One hole at infinite repulsion on a graph of six sites and seven bonds

Five electrons, at most one to a site, move with the hopping T for each spin, whose one-particle matrix is also called T. For this Hamiltonian H, enclose the lowest eigenvalue E₀, and compare it with the fully polarized states, for
  (a) T = (2c₁†c₂ + 3c₁†c₃ + 3c₂†c₃ + 2c₃†c₄ + 3c₄†c₅ + 3c₄†c₆ + 2c₅†c₆ + h.c.)
  (b) T = (c₁†c₂ + c₁†c₃ + c₂†c₃ + c₃†c₄ + c₄†c₅ + c₄†c₆ + c₅†c₆ + h.c.)
  (c) T = (2c₁†c₂ + 2c₁†c₃ + 2c₂†c₃ + 3c₃†c₄ + 2c₄†c₅ + 2c₄†c₆ + 2c₅†c₆ + h.c.)
  (d) T = (c₁†c₂ + 2c₁†c₃ + 2c₂†c₃ + c₃†c₄ + 2c₄†c₅ + 2c₄†c₆ + c₅†c₆ + h.c.)

Bounds are rounded outwards (lower ones down, upper ones up). Percentages come from the rounded numbers as printed.

(a) Split a state by the hole's site. Each hop maps one part unitarily onto another, so by Cauchy–Schwarz the energy is at least that of one particle whose amplitudes are the parts' norms, with every hopping negative (Nagaoka). For a positive vector, the least ratio of image to vector bounds that matrix from below. The negative hoppings map (12, 12, 17, 17, 12, 12) to (−75, −75, −106, −106, −75, −75), so E₀ ≥ −25/4 = −6.25.

Among polarized electrons the hole moves with −T. Here −T already has only negative hoppings, so a polarized state is a ground state. The amplitudes (5, 5, 7, 7, 5, 5) go to (−31, −31, −44, −44, −31, −31), and ⟨H⟩ = −1236/198 = −206/33 ≤ −6.2424.

Hence −6.25 ≤ E₀ ≤ −6.2424, a gap of 0.12% of the trial energy's depth below the spectrum's mean (at 0). Numerically (uncertified) E₀ ≈ −6.24264, so the lower bound has 97% of the slack.

(b) The negative hoppings map (12, 12, 17, 17, 12, 12) to (−29, −29, −41, −41, −29, −29), so E₀ ≥ −29/12 ≥ −2.4167.

Here −T already has only negative hoppings, so a polarized state is a ground state. The amplitudes (2, 2, 3, 3, 2, 2) go to (−5, −5, −7, −7, −5, −5), and ⟨H⟩ = −82/34 = −41/17 ≤ −2.4117.

Hence −2.4167 ≤ E₀ ≤ −2.4117, a gap of 0.21% of the trial energy's depth below the spectrum's mean (at 0). Numerically E₀ ≈ −2.41421, so the upper bound has 50% of the slack.

(c) The negative hoppings map (13, 13, 22, 22, 13, 13) to (−70, −70, −118, −118, −70, −70), so E₀ ≥ −70/13 ≥ −5.3847.

Here −T already has only negative hoppings, so a polarized state is a ground state. The amplitudes (3, 3, 5, 5, 3, 3) go to (−16, −16, −27, −27, −16, −16), and ⟨H⟩ = −462/86 = −231/43 ≤ −5.3720.

Hence −5.3847 ≤ E₀ ≤ −5.3720, a gap of 0.24% of the trial energy's depth below the spectrum's mean (at 0). Numerically E₀ ≈ −5.3723, so the lower bound has 98% of the slack.

(d) The negative hoppings map (12, 12, 17, 17, 12, 12) to (−46, −46, −65, −65, −46, −46), so E₀ ≥ −23/6 ≥ −3.8334.

Here −T already has only negative hoppings, so a polarized state is a ground state. The amplitudes (5, 5, 7, 7, 5, 5) go to (−19, −19, −27, −27, −19, −19), and ⟨H⟩ = −758/198 = −379/99 ≤ −3.8282.

Hence −3.8334 ≤ E₀ ≤ −3.8282, a gap of 0.14% of the trial energy's depth below the spectrum's mean (at 0). Numerically E₀ ≈ −3.82843, so the lower bound has 96% of the slack.